Raising a lower bound a few operators at a time: 8 electrons in 6 orbitals of thioacetone with its C2–C3 bond stretched to 2.30 Å

Thioacetone (C₃H₆S, SMILES CC(C)=S, with its heavy atoms numbered from the left), with its C2–C3 bond stretched from 1.49 to 2.30 Å. Its heavy atoms lie in the xy plane. Bond lengths in Å: C2–S 1.62. We keep 8 electrons in 6 localized RHF/6-31G* orbitals, and freeze the other 32. Filled in the mean field: 1 = s(S), 2 = πz(C2–S), 3 = σ(C2–C3), 4 = p(S). Empty: 5 = σ*(C2–C3), 6 = πz*(C2–S).

Let a_p and b_p remove an up and a down electron from orbital p, and E_pq = a_p†a_q + b_p†b_q. Then H = Σ h_pq E_pq + ½ Σ (pq|rs) (E_pq E_rs − δ_qr E_ps) is defined by these rounded integrals, with h_pq = h_qp and (pq|rs) = (qp|rs) = (rs|pq). Any others are set to zero. That can drop small repulsion integrals. With that and the rounding, this H is only a model of the active space. Energies are in millihartree.
h11 = −3187, h22 = −2775, h33 = −2330, h44 = −2782, h55 = −1988, h66 = −2468, h13 = 55, h14 = −17, h15 = −19, h26 = 124, h34 = −144, h35 = −339, h45 = 108
(11|11) = 556, (11|22) = 384, (11|33) = 195, (11|44) = 450, (11|55) = 202, (11|66) = 324, (22|22) = 406, (22|33) = 274, (22|44) = 369, (22|55) = 269, (22|66) = 391, (33|33) = 496, (33|44) = 227, (33|55) = 470, (33|66) = 359, (44|44) = 449, (44|55) = 231, (44|66) = 322, (55|55) = 490, (55|66) = 347, (66|66) = 473
(12|12) = 53, (14|14) = 86, (15|15) = 7, (16|16) = 37, (23|23) = 8, (24|24) = 18, (25|25) = 5, (26|26) = 109, (34|34) = 8, (35|35) = 153, (36|36) = 23, (45|45) = 20, (46|46) = 9, (56|56) = 17
(11|13) = −2, (11|14) = 3, (11|15) = 16, (11|26) = −103, (11|34) = 12, (11|35) = 38, (11|45) = −56, (22|13) = −9, (22|15) = 4, (22|26) = −14, (22|34) = 22, (22|35) = 73, (22|45) = −18, (33|13) = −5, (33|14) = 5, (33|15) = −13, (33|26) = 89, (33|35) = 36, (33|45) = 45, (44|13) = −7, (44|14) = 2, (44|15) = 8, (44|26) = −61, (44|34) = 17, (44|35) = 42, (44|45) = −45, (55|13) = −3, (55|14) = 3, (55|15) = −12, (55|26) = 80, (55|34) = −5, (55|45) = 49, (66|13) = −9, (66|26) = 75, (66|34) = 25, (66|35) = 120, (66|45) = 4
(12|16) = −44, (12|23) = −2, (12|36) = 3, (13|14) = −2, (13|26) = −2, (13|34) = −2, (13|35) = −7, (14|15) = −21, (14|26) = −2, (14|34) = −4, (14|35) = −2, (15|26) = −7, (15|35) = 2, (15|45) = −4, (16|25) = −2, (16|36) = −6, (16|56) = −2, (23|24) = 2, (23|25) = 6, (23|36) = 13, (23|56) = 10, (24|25) = −2, (24|36) = 2, (24|46) = −11, (24|56) = 5, (25|36) = 9, (25|46) = 4, (25|56) = 8, (26|34) = 6, (26|35) = 44, (26|45) = 30, (34|35) = 29, (34|45) = −3, (35|45) = −10, (36|46) = 2, (36|56) = 19

E₀ is the lowest energy of this finite-basis H for N↑ = 4 up and N↓ = 4 down electrons. Write u_p = a_p†a_p and d_p = b_p†b_p for the occupations. ⟨H⟩ is linear in the moments, the expectation values of normal-ordered products, which make up the reduced density matrices (RDMs). As H is real, we can take the state to be real, so that a product and its adjoint have the same moment. We also average every state over exchanging up and down, so that ⟨d1⟩ = ⟨u1⟩ and so on. Minimizing ⟨H⟩ over all values of the moments that meet a chosen set of necessary conditions is a semidefinite program, and gives a lower bound (the variational 2-RDM method, or bootstrap).

The N-representability conditions that we impose are:
- Sum rules: ⟨(N↑ − 4)X⟩ = ⟨(N↓ − 4)X⟩ = 0, where X is 1, a_p†a_q or b_p†b_q.
- Box bounds: a product of occupations has a moment between 0 and 1, and any other moment is within ±0.5.
- ⟨A†A⟩ ≥ 0 for each single operator A that is a product of one or two creators or annihilators.
- The square O†O has ⟨O†O⟩ ≥ 0 for every real combination O of the operators in a chosen basis, so that their moment matrix ⟨A†B⟩ is positive semidefinite. It has a block for each way of changing N↑ and N↓, up to exchanging them: a†a (with b†b and 1), a†b, aa, ba, a†a†, a†b†, a and a†. Complete blocks give the P (pair), Q (hole pair) and G (particle–hole) conditions.

This H is small enough to diagonalize, so we do that first. To make a trial state, we take the main kets of the exact lowest state, and optimize and round their amplitudes. This trial state, which we don't normalize, gives an upper bound. In its kets, pq creates the singlet pair a_p†b_q† + a_q†b_p†, and pp creates a_p†b_p†.
ψ = 200|11 22 33 44⟩ − 43|11 22 44 55⟩ − 35|11 33 44 66⟩ − 10|11 26 35 44⟩ + 9|11 26 33 44⟩ + 9|11 44 55 66⟩ − 8|11 22 34 55⟩ − 7|11 25 36 44⟩ − 7|11 26 33 45⟩ − 5|11 22 33 55⟩ − 4|11 22 35 44⟩ − 4|11 22 44 66⟩ − 4|22 33 44 66⟩ − 3|11 26 44 55⟩ + 3|11 33 45 66⟩ + 3|11 35 44 66⟩ + 2|11 22 33 45⟩ + |11 26 33 55⟩ + |11 26 34 55⟩ + |13 22 44 55⟩
Its energy is U ≈ −13055.552, and its correlation energy, counted from its first ket, is 65. The orbitals hold 2.00, 1.92, 1.90, 1.99, 0.11 and 0.08 electrons. By the gap we mean U minus the lower bound, and by a gain or loss a rise or fall of the lower bound. We also solve with complete blocks beforehand, and use that bound and E₀ to judge our progress and decide when to stop.

We start from the 155 operators that come nearest to annihilating ψ, and add 6 by a quick search that, after each solve, takes the candidate with the highest estimated gain per operator. That gives this basis:
Block a†a: all but the constant, u1, u2, u3, u4, a5†a1, a5†a2, a5†a3, a5†a4, a6†a1, a6†a3, a6†a4, d1, d2, d3, d4, b5†b1, b5†b2, b5†b3, b5†b4, b6†b1, b6†b2, b6†b3 and b6†b4
Block a†b: all but a5†b1, a5†b2, a5†b3, a5†b4, a6†b2, a6†b3 and a6†b4
Block aa: all but a2a1, a3a1, a4a1, a3a2, a4a2 and a4a3
Block ba: all but b1a1, b2a1, b3a1, b4a1, b1a2, b2a2, b3a2, b4a2, b1a3, b2a3, b4a3, b1a4, b2a4, b3a4 and b4a4
Block a†a†: all but a2†a5†, a3†a6† and a5†a6†
Block a†b†: all but a6†b5†
Block a: a5, a6
Block a†: all but a5† and a6†
The bound is then −13100.7.

At each step we look for single operators or small groups that would rule out the current minimizer, and shortlist them, mainly by cheap estimates that use ψ. We try each candidate by solving again, and keep the one that raises the bound most per operator. Those that we show or work through are picked afterwards: the winner, and a sample that favours large gains and violations. Choices are made before rounding, and ties or very near ties are broken arbitrarily. Gains, losses and computed bounds follow from the rounded gaps, so a very small gain or loss shows as zero. Moments, matrix entries, weights and other diagnostics are each rounded from unrounded values, so they can disagree in the last digits, or show as zero when small. Numbers are computed in floating point unless they are called proved. Proved bounds are rounded outwards, and the windows between them come from the printed numbers, as do percentages. By the minimizer we mean the optimal moments, taken near their analytic centre if they aren't unique.

The dual solution is a certificate: it writes ⟨H⟩ as the bound plus nonnegative terms, such as weighted squares. A term's slack is its value in ψ, so the slacks add up to the gap and show where the bound, or ψ, falls short. In a tight certificate, an operator's square can therefore have a large weight only if the operator nearly annihilates ψ. A certificate's split into squares isn't unique, so squares that we quote in different places can come from different splits. If a square averages to −v at the minimizer, forcing it up to zero should raise the bound by about kv²/2, where k is its stiffness. A new operator often gains more than that, since it allows other squares too. One extra solve gives the stiffness of every square: 1/k = gᵀ(∇²Φ)⁻¹g, where g is the gradient of that average with respect to the independent moments, and Φ = −μ Σ log det is the interior-point solver's barrier, summed over the blocks and scalar inequalities, at the central path's point with μ = gap/200.

Step 1. The gap is 45.1. We try 31 candidates, and show 8.
Slack in each block or other part of the certificate, leaving out any that rounds to zero: a†a 23.5, a†b 2.3, ba 5.2, a†a† 1.0, a†b† 13.1.
Terms with most slack, taking at most one from each block: the square of a3†a5 + 0.93 b2†b6 + 0.81 b3†b5 + 0.74 a4†a5 + … with weight 123 has 21; the square of a3†b2† + 0.6 a4†b2† + 0.59 a2†b3† + 0.51 a5†b2† + … with weight 84 has 7.
(a) The minimizer has ⟨a2†a3†a6a5⟩ = 0.18 (0.01 in ψ; coefficient −140 in ⟨H⟩, counting every term with this moment) and ⟨a2†b3†b5a6⟩ = −0.17 (−0.05 in ψ; coefficient 176 in ⟨H⟩). For A = a2†a6, B = b2†b6, C = b3†b5 and D = a5†a3,
⟨A†A⟩ = ⟨u6⟩ − ⟨u2u6⟩ = 0.05
⟨A†B⟩ = ⟨a2†b6†b2a6⟩ = −0.018, ⟨B†B⟩ = ⟨u6⟩ − ⟨u2u6⟩ = 0.05
⟨A†C⟩ = ⟨a2†b5†b3a6⟩ = 0.005, ⟨B†C⟩ = −⟨a2†a5†a6a3⟩ = 0.017, ⟨C†C⟩ = ⟨u5⟩ − ⟨u3u5⟩ = 0.10
⟨A†D⟩ = −⟨a2†a3†a6a5⟩ = −0.18, ⟨B†D⟩ = ⟨a2†b3†b5a6⟩ = −0.17, ⟨C†D⟩ = ⟨a3†b3†b5a5⟩ = −0.27, ⟨D†D⟩ = ⟨u3⟩ − ⟨u3u5⟩ = 0.89
So O = A + 0.9B + 0.8C + 0.6D has ⟨O†O⟩ = −0.18, against 0.21 in ψ.
Adding a5†a3 would give the enlarged matrix the lowest eigenvalue −0.093, whose eigenvector's square has stiffness 2300, which suggests a gain of 10. It gains 15.0.
(b) The minimizer has ⟨a2†a3†a6a5⟩ = 0.18 (0.01 in ψ; coefficient −140 in ⟨H⟩), ⟨a2†b3†b5a6⟩ = −0.17 (−0.05 in ψ; coefficient 176 in ⟨H⟩), ⟨u2u6⟩ = 0.035 (0.002 in ψ), ⟨u3⟩ = 0.90, ⟨u6⟩ = 0.084, ⟨u3u5⟩ = 0.01 and ⟨a2†b6†b2a6⟩ = −0.018. For O = a2†a6 + b2†b6 + 0.4 b5†b3,
⟨O†O⟩ = 2[⟨u6⟩ − ⟨u2u6⟩] + 0.16[⟨u3⟩ − ⟨u3u5⟩] + 2⟨a2†b6†b2a6⟩ + 0.8⟨a2†b3†b5a6⟩ − 0.8⟨a2†a3†a6a5⟩ = 0.098 + 0.142 − 0.036 − 0.136 − 0.144 = −0.076, against 0.19 in ψ.
Adding b5†b3 would give eigenvalue −0.10 and stiffness 1700, so we expect 8.5. It gains 9.2.
Gains from other candidates: u2 → 0.7; b5†b2 → 1.2; b6†b3 → 1.4; a5†b3 and a6†b2 → 1.6; b2a3 → 1.2; a6†b5† → 3.0.
We keep a5†a3, which moves an electron from σ(C2–C3) to σ*(C2–C3). To see why b3†b5 and a5†a3 go together, note that b3†b5|11 22 44 55⟩ = a5†a3|11 22 33 44⟩. These kets have amplitudes −43 and 200 in ψ, so they cancel in b3†b5 + 0.21 a5†a3. Its square averages to 0.0050 in ψ, against 0.049 for b3†b5 alone. The new certificate has a5†a3 in the square of b3†b5 + 0.77 b2†b6 + 0.65 a2†a6 + 0.41 a5†a3 + …, with weight 114, and its cross terms with a5†a3 supply 93 of the coefficient 306 of ⟨a3†b3†b5a5⟩ in ⟨H⟩.

Step 2. The gap is 30.1. We try 30 candidates, and show 11.
Slack by part: a†a 17.9, a†b 2.4, ba 1.5, a†a† 1.1, a†b† 7.2.
Terms with most slack: the square of b2†b6 + 0.8 b3†b5 + 0.79 a4†a5 + 0.54 a3†a5 + … with weight 150 has 9; the square of a4†b2† + 0.61 a2†b3† − 0.52 a4†b6† + 0.38 a2†b4† + … with weight 145 has 3.6.
(a) The minimizer has ⟨a2†a3†a6a5⟩ = 0.14 (0.01 in ψ; coefficient −140 in ⟨H⟩) and ⟨u2u4⟩ = 0.91 (0.96 in ψ). For A = a2†a3†, B = a2†a4† and C = a5†a6†,
⟨A†A⟩ = 1 − ⟨u2⟩ − ⟨u3⟩ + ⟨u2u3⟩ = 0.013
⟨A†B⟩ = −⟨a3†a4⟩ + ⟨u2a3†a4⟩ = −0.002, ⟨B†B⟩ = 1 − ⟨u2⟩ − ⟨u4⟩ + ⟨u2u4⟩ = 0.004
⟨A†C⟩ = ⟨a2†a3†a6a5⟩ = 0.14, ⟨B†C⟩ = ⟨a2†a4†a6a5⟩ = 0.10, ⟨C†C⟩ = 1 − ⟨u5⟩ − ⟨u6⟩ + ⟨u5u6⟩ = 0.87
So O = A + B − 0.3C has ⟨O†O⟩ = −0.053, against 0.061 in ψ.
Adding a5†a6† would give eigenvalue −0.026 and stiffness 4300, so we expect 1.5. It gains 2.5.
(b) The minimizer has ⟨a2†a3†a6a5⟩ = 0.14 (0.01 in ψ; coefficient −140 in ⟨H⟩). For A = a2†a6, B = b3†b5, C = a5†a3 and D = b6†b2,
⟨A†A⟩ = ⟨u6⟩ − ⟨u2u6⟩ = 0.052
⟨A†B⟩ = ⟨a2†b5†b3a6⟩ = 0.023, ⟨B†B⟩ = ⟨u5⟩ − ⟨u3u5⟩ = 0.075
⟨A†C⟩ = −⟨a2†a3†a6a5⟩ = −0.138, ⟨B†C⟩ = ⟨a3†b3†b5a5⟩ = −0.226, ⟨C†C⟩ = ⟨u3⟩ − ⟨u3u5⟩ = 0.91
⟨A†D⟩ = ⟨a2†b2†b6a6⟩ = −0.172, ⟨B†D⟩ = −⟨a2†a3†a6a5⟩ = −0.138, ⟨C†D⟩ = ⟨a2†b5†b3a6⟩ = 0.02, ⟨D†D⟩ = ⟨u2⟩ − ⟨u2u6⟩ = 0.92
So O = A + B + 0.4C + 0.3D has ⟨O†O⟩ = −0.071, against 0.048 in ψ.
Adding b6†b2 would give eigenvalue −0.045 and stiffness 9300, so we expect 9.4. It gains 8.6.
Gains from other candidates: a5†a2 → 0.6; a6†a3, a6†a4 and b6†b3 → 2.9; d2 → 1.6; b5†b3 → 4.3; b5†b4 → 2.1; b6†b4 → 0.2; a5†b3 → 0.8; b2a2 → 0.7; a6†b5† → 1.4.
We keep b6†b2, which moves an electron from πz(C2–S) to πz*(C2–S). Note that a2†a6|11 33 44 66⟩ = b6†b2|11 22 33 44⟩. These kets have amplitudes −35 and 200 in ψ, so they cancel in a2†a6 + 0.17 b6†b2. Its square averages to 0.0079 in ψ, against 0.037 for a2†a6 alone.

Step 3. The gap is 21.53. We try 31 candidates, and show 10.
Terms with most slack: the square of b3†b5 + 0.95 a4†a5 + 0.59 b2†b6 + 0.52 a2†a6 + … with weight 142 has 6; the square of a4†b2† + 0.91 a2†b3† − 0.64 a4†b6† + 0.63 a2†b4† + … with weight 70 has 3.7.
(a) The minimizer has ⟨u6d6⟩ = 0.0243 (0.031 in ψ), ⟨u2d2⟩ = 0.94 and ⟨a2†b2†b6a6⟩ = −0.173. For O = b6a6 + 0.2 b2a2,
⟨O†O⟩ = ⟨u6d6⟩ + 0.04⟨u2d2⟩ + 0.4⟨a2†b2†b6a6⟩ = 0.0243 + 0.0376 − 0.0692 = −0.0073, against 0.0022 in ψ.
Adding b2a2 would give eigenvalue −0.018 and stiffness 4800, so we expect 0.78. It gains 1.02.
(b) The minimizer has ⟨d4a2†a6⟩ = 0.070 (0.035 in ψ; coefficient −244 in ⟨H⟩) and ⟨u2u6⟩ = 0.033 (0.002 in ψ). For A = b2†b6, B = u4, C = u3 and D = a6†a2,
⟨A†A⟩ = ⟨u6⟩ − ⟨u2u6⟩ = 0.0450
⟨A†B⟩ = ⟨d4a2†a6⟩ = 0.0702, ⟨B†B⟩ = ⟨u4⟩ = 0.953
⟨A†C⟩ = ⟨d3a2†a6⟩ = 0.0426, ⟨B†C⟩ = ⟨u3u4⟩ = 0.9110, ⟨C†C⟩ = ⟨u3⟩ = 0.927
⟨A†D⟩ = ⟨a2†b2†b6a6⟩ = −0.1726, ⟨B†D⟩ = ⟨u4a2†a6⟩ = 0.060, ⟨C†D⟩ = ⟨u3a2†a6⟩ = 0.050, ⟨D†D⟩ = ⟨u2⟩ − ⟨u2u6⟩ = 0.922
So O = A − 0.5B + 0.4C + 0.2D has ⟨O†O⟩ = −0.0051, against 0.019 in ψ.
Adding u3 and u4 would give eigenvalue −0.032 and stiffness 6500, so we expect 3.3. They gain 6.50, and separately they gain 0.56 and 1.79.
Gains from other candidates: u2 → 1.04; u3 → 0.56; u3 and d2 → 5.39; u4 and b5†b4 → 5.78; a5†a4 → 1.34; a6†a4 → 0.49; b5†b4 → 2.27; a6†b5† → 1.36.
We keep u3 and u4. Note that u3|11 22 33 44⟩ = u4|11 22 33 44⟩. So this ket of ψ is annihilated by u3 − u4. Its square averages to 0.055 in ψ, against 0.95 for u3 alone. The new certificate has u4 in the square of b2†b6 + 0.92 b3†b5 + 0.91 a2†a6 − 0.76 u4 + 0.69 u3 + …, with weight 94.

Step 4. The gap is 15.03. We try 30 candidates, and show 7.
(a) The minimizer has ⟨a2†a4†a6a5⟩ = 0.09 (0.03 in ψ; coefficient −104 in ⟨H⟩) and ⟨u2u6⟩ = 0.017 (0.002 in ψ). For A = b2†b6, B = a4†a5, C = a6†a2 and D = b5†b4,
⟨A†A⟩ = ⟨u6⟩ − ⟨u2u6⟩ = 0.0429
⟨A†B⟩ = ⟨a2†b5†b4a6⟩ = 0.0127, ⟨B†B⟩ = ⟨u5⟩ − ⟨u4u5⟩ = 0.0219
⟨A†C⟩ = ⟨a2†b2†b6a6⟩ = −0.1685, ⟨B†C⟩ = −⟨a2†a4†a6a5⟩ = −0.0949, ⟨C†C⟩ = ⟨u2⟩ − ⟨u2u6⟩ = 0.940
⟨A†D⟩ = −⟨a2†a4†a6a5⟩ = −0.095, ⟨B†D⟩ = ⟨a4†b4†b5a5⟩ = −0.045, ⟨C†D⟩ = ⟨a2†b5†b4a6⟩ = 0.013, ⟨D†D⟩ = ⟨u4⟩ − ⟨u4u5⟩ = 0.92
So O = A + 0.7B + 0.25C + 0.13D has ⟨O†O⟩ = −0.0038, against 0.018 in ψ.
Adding b5†b4 would give eigenvalue −0.013 and stiffness 13000, so we expect 1.1. It gains 2.53.
(b) The minimizer has ⟨a2†b3†b6a5⟩ = −0.13 (−0.03 in ψ; coefficient 36 in ⟨H⟩) and ⟨u2d6⟩ = 0.022 (0.008 in ψ). For A = a2†b6, B = a6†b2 and C = a5†b3,
⟨A†A⟩ = ⟨u6⟩ − ⟨u2d6⟩ = 0.038
⟨A†B⟩ = −⟨a2†b2†b6a6⟩ = 0.169, ⟨B†B⟩ = ⟨u2⟩ − ⟨u2d6⟩ = 0.94
⟨A†C⟩ = −⟨a2†b3†b6a5⟩ = 0.132, ⟨B†C⟩ = −⟨a2†b5†b6a3⟩ = 0.01, ⟨C†C⟩ = ⟨u3⟩ − ⟨u3d5⟩ = 0.92
So O = A − 0.2B − 0.1C has ⟨O†O⟩ = −0.0088, against 0.0059 in ψ.
Adding a5†b3 and a6†b2 would give eigenvalue −0.052 and stiffness 1100, so we expect 1.5. They gain 1.71, and separately they gain 0.88 and 0.27.
Gains from other candidates: the constant → 0.93; a5†a4 and b5†b4 → 3.03; a5†b3 → 0.88; a5†a6† → 1.71; a6†b5† → 1.03.
We keep b5†b4, which moves an electron from p(S) to σ*(C2–C3).

Step 5. The gap is 12.50. We try 28 candidates, and show 11.
Terms with most slack: the square of a2†b3† + 0.59 a4†b2† + 0.56 a2†b4† − 0.47 a4†b6† + … with weight 85 has 2.3; the square of b3†b5 + 0.85 b2†b6 + 0.71 a4†a5 + 0.67 a2†a6 + … with weight 156 has 2.1; the square of b5a5 − 0.4 b5a3 − 0.4 b3a5 + 0.21 b3a3 + … with weight 171 has 0.8.
(a) The minimizer has ⟨a2†b3†b6a5⟩ = −0.13 (−0.03 in ψ; coefficient 36 in ⟨H⟩). For A = a2†b6, B = a3†b5, C = a4†b5 and D = a5†b3,
⟨A†A⟩ = ⟨u6⟩ − ⟨u2d6⟩ = 0.039
⟨A†B⟩ = −⟨a2†b5†b6a3⟩ = 0.004, ⟨B†B⟩ = ⟨u5⟩ − ⟨u3d5⟩ = 0.059
⟨A†C⟩ = −⟨a2†b5†b6a4⟩ = 0.003, ⟨B†C⟩ = −⟨d5a3†a4⟩ = −0.008, ⟨C†C⟩ = ⟨u5⟩ − ⟨u4d5⟩ = 0.005
⟨A†D⟩ = −⟨a2†b3†b6a5⟩ = 0.135, ⟨B†D⟩ = −⟨a3†b3†b5a5⟩ = 0.208, ⟨C†D⟩ = −⟨a3†b4†b5a5⟩ = −0.059, ⟨D†D⟩ = ⟨u3⟩ − ⟨u3d5⟩ = 0.92
So O = A + B − 0.9C − 0.4D has ⟨O†O⟩ = −0.051, against 0.058 in ψ.
Adding a5†b3 would give eigenvalue −0.024 and stiffness 2000, so we expect 0.58. It gains 0.93.
(b) The minimizer has ⟨a2†b3†b6a5⟩ = −0.13 (−0.03 in ψ; coefficient 36 in ⟨H⟩). For A = b2†b5, B = a6†a5 and C = a6†a3,
⟨A†A⟩ = ⟨u5⟩ − ⟨u2u5⟩ = 0.015
⟨A†B⟩ = ⟨a2†b5†b6a5⟩ = −0.016, ⟨B†B⟩ = ⟨u5⟩ − ⟨u5u6⟩ = 0.05
⟨A†C⟩ = ⟨a2†b3†b6a5⟩ = −0.135, ⟨B†C⟩ = ⟨a3†a5⟩ − ⟨u6a3†a5⟩ = −0.01, ⟨C†C⟩ = ⟨u3⟩ − ⟨u3u6⟩ = 0.90
So O = A + 0.3B + 0.2C has ⟨O†O⟩ = −0.0093, against 0.032 in ψ.
Adding a6†a3 would give eigenvalue −0.019 and stiffness 4000, so we expect 0.72. It gains 1.43.
Gains from other candidates: a5†a2 → 0.39; a5†a4 → 0.50; d2 → 1.20; b5†b3 → 1.17; b6†b3 → 1.43; a5†b3 and a6†b2 → 2.04; b2a2 → 0.52; b3a4 → 0.51; a6†b5† → 1.23.
We keep a6†a3, which moves an electron from σ(C2–C3) to πz*(C2–S).

Step 6. The gap is 11.07. We try 29 candidates, and show 7.
Slack by part: a†a 6.3, a†b 0.3, ba 1.4, a†a† 0.7, a†b† 2.4.
The off-diagonal moments that lower the minimizer's energy most, relative to ψ, are ⟨a4†a5⟩ = −0.016 (0.003 in ψ; coefficient 432 in ⟨H⟩), ⟨a2†b3†b5a6⟩ = −0.071 (−0.047 in ψ; coefficient 176 in ⟨H⟩), ⟨d6a3†a5⟩ = −0.011 (−0.003 in ψ; coefficient 480 in ⟨H⟩) and ⟨d3a4†a5⟩ = −0.015 (0.003 in ψ; coefficient 180 in ⟨H⟩).
add | lowest eigenvector of the enlarged matrix | eigenvalue −v | eigenvector's square in ψ | k | kv²/2 | gain
1 | 0.5 u3 + 0.4 u5 − 0.2 b3†b5 − 0.5 + … | −0.0035 | 0.0046 | 86000 | 0.53 | 0.97
u2 | 0.5 u3 − 0.4 u2 + 0.4 u5 − 0.3 d6 + … | −0.0084 | 0.0051 | 13000 | 0.46 | 0.96
a5†a2 | 0.6 b3†b6 + 0.5 b2†b5 − 0.3 b5†b6 + 0.08 a5†a2 + … | −0.0022 | 0.0094 | 11000 | 0.03 | 0.09
b5†b3 | 0.6 a3†a5 + 0.5 b3†b5 + 0.2 u6 + 0.2 b5†b3 + … | −0.0093 | 0.0082 | 20000 | 0.86 | 1.09
a5†b3 | 0.6 a3†b5 + 0.5 a2†b6 − 0.4 a4†b5 − 0.2 a5†b3 + … | −0.017 | 0.010 | 2900 | 0.42 | 0.62
b2a2 | 0.9 b6a6 + 0.3 b5a5 + 0.2 b5a3 + 0.2 b2a2 + … | −0.012 | 0.0018 | 4800 | 0.35 | 0.59
a6†b5† | 0.6 a2†b3† + 0.6 a3†b2† + 0.2 a2†b4† + 0.1 a6†b5† + … | −0.012 | 0.011 | 9400 | 0.68 | 0.63
We keep b5†b3, which moves an electron from σ(C2–C3) to σ*(C2–C3). Note that a3†a5|11 22 44 55⟩ = b5†b3|11 22 33 44⟩. These kets have amplitudes −43 and 200 in ψ, so they cancel in a3†a5 + 0.21 b5†b3. Its square averages to 0.0050 in ψ, against 0.049 for a3†a5 alone. The new certificate has b5†b3 in the square of a3†a5 + 0.82 b3†b5 + 0.7 a2†a6 + 0.25 b5†b3 + …, with weight 98, and its cross terms with b5†b3 supply 49 of the coefficient 306 of ⟨a3†b3†b5a5⟩ in ⟨H⟩.

Step 7. The gap is 9.98. We try 26 candidates.
As a check, we then solve for each operator not yet in block a†a, with these gains: the constant → 1.73; u1 → 1.16; u2 → 1.75; a5†a1 → 0.00; a5†a2 → 0.14; a5†a4 → 0.57; a6†a1 → 0.01; a6†a4 → 0.06; d1 → 1.19; d2 → 1.18; d3 → 0.38; d4 → 0.54; b5†b1 → 0.02; b5†b2 → 0.07; b6†b1 → 0.00; b6†b3 → 0.02; b6†b4 → 0.10.
And for each not yet in block a†b: a5†b1 → 0.00; a5†b2 → 0.03; a5†b3 → 0.54; a5†b4 → 0.00; a6†b2 → 0.25; a6†b3 → 0.00; a6†b4 → 0.00.
And for each not yet in block ba: b1a1 → 0.01; b2a1 → 0.00; b3a1 → 0.00; b4a1 → 0.00; b1a2 → 0.00; b2a2 → 0.60; b3a2 → 0.00; b4a2 → 0.00; b1a3 → 0.00; b2a3 → 0.00; b4a3 → 0.55; b1a4 → 0.00; b2a4 → 0.00; b3a4 → 0.55; b4a4 → 0.09.
And for each not yet in block a†a†: a2†a5† → 0.10; a3†a6† → 0.04; a5†a6† → 0.65.
And for each not yet in block a†b†: a6†b5† → 0.64.
The best of these is also the best of our candidates. We keep u2, which counts the up electrons in πz(C2–S). Note that u3|11 22 33 44⟩ = u2|11 22 33 44⟩. So this ket of ψ is annihilated by u3 − u2. Its square averages to 0.084 in ψ, against 0.95 for u3 alone. The new certificate has u2 in the square of a3†a5 − 0.87 u3 − 0.53 d5 + 0.53 u2 + …, with weight 144.

Step 8. The gap is 8.23. We try 29 candidates, and show 7.
Slack by part: a†a 5.4, a†b 0.2, ba 0.6, a†a† 0.5, a†b† 1.5.
Terms with most slack: the square of u3 − 0.87 a3†a5 + 0.8 b2†b6 + 0.68 d5 + … with weight 124 has 1.6; the square of a4†b2† + 0.87 a2†b4† − 0.69 a4†b6† − 0.41 a1†b2† + … with weight 96 has 0.7; the square of b5a5 + 0.63 b5a3 + 0.63 b3a5 + 0.53 b6a6 + … with weight 31 has 0.6.
Off the diagonal, the energy is lowered most by ⟨a4†a5⟩ = −0.006 (0.003 in ψ; coefficient 432 in ⟨H⟩), ⟨a3†b3†b5a5⟩ = −0.214 (−0.203 in ψ; coefficient 306 in ⟨H⟩), ⟨a2†a4†a6a5⟩ = 0.058 (0.031 in ψ; coefficient −104 in ⟨H⟩) and ⟨a2†b3†b6a5⟩ = −0.11 (−0.03 in ψ; coefficient 36 in ⟨H⟩).
add | eigenvector | −v | in ψ | k | kv²/2 | gain
a5†b3, a6†b2 | 0.7 a3†b5 + 0.7 a2†b6 − 0.2 a5†b3 − 0.2 a6†b2 + … | −0.045 | 0.0066 | 1100 | 1.1 | 1.60
a5†a4 | 0.6 a2†a6 + 0.5 b2†b6 − 0.3 a3†a5 + 0.07 a5†a4 + … | −0.0037 | 0.0025 | 91000 | 0.62 | 0.80
d2 | 0.5 u3 − 0.4 b2†b6 − 0.4 d2 + 0.3 u5 + … | −0.0011 | 0.0022 | 37000 | 0.02 | 0.08
a5†b3 | 0.7 a3†b5 + 0.5 a2†b6 − 0.3 a6†b6 − 0.2 a5†b3 + … | −0.017 | 0.010 | 2900 | 0.42 | 0.53
b2a2 | 0.7 b6a6 + 0.4 b5a5 + 0.3 b5a3 + 0.1 b2a2 + … | −0.0070 | 0.0031 | 9300 | 0.23 | 0.32
a5†a6† | a2†a4† + 0.2 a4†a6† + 0.1 a1†a2† − 0.06 a5†a6† + … | −0.0034 | 0.00094 | 56000 | 0.32 | 0.74
a6†b5† | 0.6 a2†b3† + 0.6 a3†b2† + 0.2 a2†b4† + 0.1 a6†b5† + … | −0.010 | 0.010 | 5600 | 0.28 | 0.40
We keep a5†b3 and a6†b2.

Step 9. The gap is 6.63. We try 28 candidates, and show 6.
add | eigenvector | −v | in ψ | k | kv²/2 | gain
a5†a4 | 0.6 a2†a6 + 0.5 b2†b6 + 0.3 u3 + 0.08 a5†a4 + … | −0.0037 | 0.0027 | 100000 | 0.68 | 0.91
b6†b4 | 0.9 b2†b5 − 0.2 a2†a5 + 0.2 b2†b3 − 0.06 b6†b4 + … | −0.0024 | 0.0043 | 17000 | 0.05 | 0.15
b2a2 | 0.7 b6a6 + 0.6 b5a5 + 0.2 b5a3 + 0.1 b2a2 + … | −0.0068 | 0.0037 | 8700 | 0.20 | 0.33
a3†a6† | 0.8 a2†a4† + 0.5 a4†a6† − 0.2 a1†a6† + 0.1 a3†a6† + … | −0.00032 | 0.00078 | 260000 | 0.01 | 0.03
a5†a6† | a2†a4† + 0.2 a4†a6† + 0.2 a1†a2† − 0.07 a5†a6† + … | −0.0042 | 0.0013 | 43000 | 0.38 | 0.62
a6†b5† | 0.6 a2†b4† + 0.6 a4†b2† + 0.3 a2†b3† + 0.08 a6†b5† + … | −0.0027 | 0.0026 | 23000 | 0.08 | 0.08
We keep a5†a4, which moves an electron from p(S) to σ*(C2–C3).

Step 10. The gap is 5.72. We try 30 candidates.
Off the diagonal, the energy is lowered most by ⟨a2†b3†b5a6⟩ = −0.072 (−0.047 in ψ; coefficient 176 in ⟨H⟩), ⟨d6a3†a5⟩ = −0.008 (−0.003 in ψ; coefficient 480 in ⟨H⟩) and ⟨a2†a4†a6a5⟩ = 0.050 (0.031 in ψ; coefficient −104 in ⟨H⟩).
As a check, we then solve for each operator not yet in block a†a, with these gains: the constant → 0.02; u1 → 0.02; a5†a1 → 0.04; a5†a2 → 0.02; a6†a1 → 0.03; a6†a4 → 0.04; d1 → 0.00; d2 → 0.20; d3 → 0.30; d4 → 0.02; b5†b1 → 0.04; b5†b2 → 0.00; b6†b1 → 0.00; b6†b3 → 0.10; b6†b4 → 0.09.
And for each not yet in block a†b: a5†b1 → 0.00; a5†b2 → 0.00; a5†b4 → 0.01; a6†b3 → 0.01; a6†b4 → 0.00.
And for each not yet in block ba: b1a1 → 0.01; b2a1 → 0.00; b3a1 → 0.00; b4a1 → 0.00; b1a2 → 0.00; b2a2 → 0.33; b3a2 → 0.00; b4a2 → 0.00; b1a3 → 0.00; b2a3 → 0.00; b4a3 → 0.05; b1a4 → 0.00; b2a4 → 0.00; b3a4 → 0.05; b4a4 → 0.03.
And for each not yet in block a†a†: a2†a5† → 0.04; a3†a6† → 0.03; a5†a6† → 0.33.
And for each not yet in block a†b†: a6†b5† → 0.07.
The best of these is also the best of our candidates. We keep a5†a6†, which puts a pair into σ*(C2–C3) and πz*(C2–S).

Step 11. The gap is 5.39. We try 28 candidates, and show 7.
Slack by part: a†a 3.4, a†b 0.3, ba 0.6, a†a† 0.3, a†b† 0.8.
Terms with most slack: the square of u3 − 0.96 a3†a5 + 0.81 d5 − 0.73 b3†b5 + … with weight 123 has 1.2; the square of b5a5 + 0.77 b5a3 + 0.77 b3a5 + 0.73 b6a6 + … with weight 26 has 0.6; the square of a1†b1† + 0.64 a3†b3† + 0.45 a4†b4† + 0.28 a2†b2† + … with weight 296 has 0.30.
(a) The minimizer has ⟨u5d6⟩ = 0.01830 (0.007 in ψ), ⟨u3d6⟩ = 0.03805 (0.034 in ψ), ⟨u2⟩ = 0.9577, ⟨u3⟩ = 0.9432, ⟨u5⟩ = 0.0586, ⟨u6⟩ = 0.0525, ⟨u2u6⟩ = 0.01020, ⟨u2d3⟩ = 0.91354, ⟨u2d5⟩ = 0.04999 and ⟨u3u5⟩ = 0.00330. For O = d5 − 0.9 u2 + 0.9 d3 − 0.8 u6,
⟨O†O⟩ = ⟨u5⟩ + 0.81⟨u2⟩ + 0.81⟨u3⟩ + 0.64⟨u6⟩ − 1.8⟨u2d5⟩ + 1.8⟨u3u5⟩ − 1.6⟨u5d6⟩ − 1.62⟨u2d3⟩ + 1.44⟨u2u6⟩ − 1.44⟨u3d6⟩ = 1.63193 (diagonal) − 1.63336 (cross terms) = −0.00143, against 0.0072 in ψ.
Adding d3 would give eigenvalue −0.0034 and stiffness 27000, so we expect 0.16. It gains 0.38.
(b) The minimizer has ⟨u6⟩ = 0.053 (0.039 in ψ). For A = a4†a6†, B = a2†a4† and C = a3†a6†,
⟨A†A⟩ = 1 − ⟨u4⟩ − ⟨u6⟩ + ⟨u4u6⟩ = 0.00167
⟨A†B⟩ = ⟨a2†a6⟩ − ⟨u4a2†a6⟩ = −0.00109, ⟨B†B⟩ = 1 − ⟨u2⟩ − ⟨u4⟩ + ⟨u2u4⟩ = 0.0016
⟨A†C⟩ = −⟨a3†a4⟩ + ⟨u6a3†a4⟩ = −0.0080, ⟨B†C⟩ = ⟨a2†a4†a6a3⟩ = 0, ⟨C†C⟩ = 1 − ⟨u3⟩ − ⟨u6⟩ + ⟨u3u6⟩ = 0.044
So O = A + 0.6B + 0.2C has ⟨O†O⟩ = −0.00050, against 0.0017 in ψ.
Adding a3†a6† would give eigenvalue −0.00073 and stiffness 83000, so we expect 0.02. It gains 0.06.
Gains from other candidates: a5†b4 → 0.01; a6†b3 and a6†b4 → 0.01; b2a2 → 0.34; a2†a5† and a3†a6† → 0.41; a6†b5† → 0.07.
We keep d3, which counts the down electrons in σ(C2–C3).

Step 12. The gap is 5.01. We try 25 candidates, and show 8.
(a) The minimizer has ⟨u6⟩ = 0.050 (0.039 in ψ). For A = a4†a6†, B = a2†a5† and C = a3†a6†,
⟨A†A⟩ = 1 − ⟨u4⟩ − ⟨u6⟩ + ⟨u4u6⟩ = 0.0015
⟨A†B⟩ = ⟨a2†a5†a6a4⟩ = −0.0070, ⟨B†B⟩ = 1 − ⟨u2⟩ − ⟨u5⟩ + ⟨u2u5⟩ = 0.034
⟨A†C⟩ = −⟨a3†a4⟩ + ⟨u6a3†a4⟩ = −0.0084, ⟨B†C⟩ = ⟨a2†a5†a6a3⟩ = −0.019, ⟨C†C⟩ = 1 − ⟨u3⟩ − ⟨u6⟩ + ⟨u3u6⟩ = 0.043
So O = A + 0.4B + 0.3C has ⟨O†O⟩ = −0.0044, against 0.00079 in ψ.
Adding a2†a5† and a3†a6† would give eigenvalue −0.0040 and stiffness 31000, so we expect 0.25. They gain 0.46, and separately they gain 0.02 and 0.07.
(b) The minimizer has ⟨a3†b3†b6a6⟩ = −0.049 (−0.018 in ψ; coefficient 46 in ⟨H⟩), ⟨a5†b5†b6a6⟩ = 0.0002 (0.004 in ψ; coefficient 34 in ⟨H⟩), ⟨u2d2⟩ = 0.95, ⟨u3d3⟩ = 0.941, ⟨u5d5⟩ = 0.0497, ⟨u6d6⟩ = 0.0380, ⟨a2†b2†b3a3⟩ = 0.009, ⟨a2†b2†b5a5⟩ = −0.002, ⟨a2†b2†b6a6⟩ = −0.169 and ⟨a3†b3†b5a5⟩ = −0.209. For O = b5a5 + 0.9 b6a6 + 0.3 b3a3 + 0.16 b2a2,
⟨O†O⟩ = ⟨u5d5⟩ + 0.81⟨u6d6⟩ + 0.09⟨u3d3⟩ + 0.0256⟨u2d2⟩ + 1.8⟨a5†b5†b6a6⟩ + 0.6⟨a3†b3†b5a5⟩ + 0.32⟨a2†b2†b5a5⟩ + 0.54⟨a3†b3†b6a6⟩ + 0.288⟨a2†b2†b6a6⟩ + 0.096⟨a2†b2†b3a3⟩ = 0.1895 (diagonal) − 0.1999 (cross terms) = −0.0104, against 0.0094 in ψ.
Adding b2a2 would give eigenvalue −0.0069 and stiffness 10000, so we expect 0.24. It gains 0.36.
Gains from other candidates: a5†a2 → 0.02; a6†a4 → 0.01; d4 → 0.01; b6†b3 → 0.08; a5†b4 → 0.10; a6†b3 → 0.01.
We keep b2a2, which takes a pair from πz(C2–S). The new certificate has b2a2 in the square of b6a6 + 0.78 b5a5 + 0.49 b5a3 + 0.13 b2a2 + …, with weight 36, and its cross terms with b2a2 supply 7.3 of the coefficient 10 of ⟨a2†b2†b5a5⟩ in ⟨H⟩.

Step 13. The gap is 4.65. We try 29 candidates, and show 7.
add | eigenvector | −v | in ψ | k | kv²/2 | gain
b6†b3 | 0.5 a2†a5 + 0.5 b2†b5 + 0.4 a3†a6 + 0.05 b6†b3 + … | −0.0014 | 0.0049 | 82000 | 0.08 | 0.10
a5†b4 | 0.8 a3†b5 − 0.3 a4†b5 − 0.3 a2†b6 + 0.06 a5†b4 + … | −0.0024 | 0.0012 | 21000 | 0.06 | 0.13
b4a3 | 0.9 b5a5 + 0.3 b6a6 + 0.2 b3a3 − 0.04 b4a3 + … | −0.00092 | 0.0031 | 40000 | 0.02 | 0.03
b4a3, b3a4, b4a4 | b5a5 + 0.2 b3a3 + 0.2 b6a6 − 0.04 b4a3 + … | −0.0032 | 0.0018 | 22000 | 0.11 | 0.19
a2†a5†, a3†a6† | 0.9 a4†a6† + 0.3 a2†a5† + 0.3 a3†a6† − 0.2 a2†a4† + … | −0.0042 | 0.00045 | 33000 | 0.29 | 0.52
a3†a6† | 0.9 a4†a6† + 0.2 a2†a3† + 0.2 a2†a4† + 0.2 a3†a6† + … | −0.0011 | 0.0014 | 64000 | 0.04 | 0.08
a6†b5† | 0.5 a2†b3† + 0.5 a3†b2† + 0.5 a2†b4† + 0.08 a6†b5† + … | −0.0023 | 0.0028 | 9600 | 0.03 | 0.03
We keep a2†a5† and a3†a6†.

With 16 operators added, the bound is −13059.68 and the gap is 4.13. We stop here, because little is left to gain in this way.

To judge what completing one block would gain, we can add up kv²/2 over the negative eigenvectors that it would have at the last minimizer:
block | lowest eigenvalue | Σ kv²/2 | gain
a†a | −0.0018 | 0.12 | 0.29
a†b | −0.0024 | 0.09 | 0.19
aa | 0.0039 | 0 | 0.00
ba | −0.0039 | 0.12 | 0.20
a†b† | −0.0032 | 0.05 | 0.04
Completing every block, which gives all of P, Q and G, would leave a gap of 3.56. Adding the T1 and T2 conditions as well, ⟨O†O + OO†⟩ ≥ 0 for every cubic O, would leave 0.536.

To see which of the first 12 choices still matter, we take each out of the final basis in turn:
operators | gain when added | loss if removed now
a5†a3 | 15.0 | 1.53
b6†b2 | 8.6 | 2.85
u3, u4 | 6.50 | 0.80
b5†b4 | 2.53 | 0.48
a6†a3 | 1.43 | 0.57
b5†b3 | 1.09 | 1.54
u2 | 1.75 | 2.09
a5†b3, a6†b2 | 1.60 | 1.70
a5†a4 | 0.91 | 0.50
a5†a6† | 0.33 | 0.74
d3 | 0.38 | 0.48
b2a2 | 0.36 | 0.42

The sum-of-squares certificate for the conditions that we chose, rounded to rational numbers and verified in exact arithmetic, proves E₀ ≥ −13059.69. These are some of its main squares:
weight | operator | slack
250 | a3†a5 + 0.61 b3†b5 + 0.43 a2†a6 + 0.28 d6 + … | 0.47
164 | a2†a6 + 0.62 b2†b6 + 0.53 d5 + 0.51 d3 + … | 0.29
125 | b3†b5 − 0.28 d3 + 0.22 b4†b3 + 0.22 a5†a3 + … | 0.14
121 | a3†b3† − 0.25 a3†b4† − 0.25 a4†b3† + 0.24 a5†b5† + … | 0.11
101 | a2†b2† + 0.18 a6†b6† + 0.15 a3†b4† + 0.15 a4†b3† + … | 0.11
47 | b4†b5 − 0.94 u2 + 0.88 b2†b6 + 0.86 d3 + … | 0.24
Since b4†b3 puts an electron into the nearly full p(S), it nearly annihilates ψ, and its square averages to only 0.0046 there.

With the trial state, we have proved −13059.69 ≤ E₀ ≤ −13055.55, a window of 4.14, or 6.4% of ψ's correlation energy. Our earlier diagonalization gave E₀ ≈ −13056.04, so the lower bound is off by 3.65 and the upper by 0.49.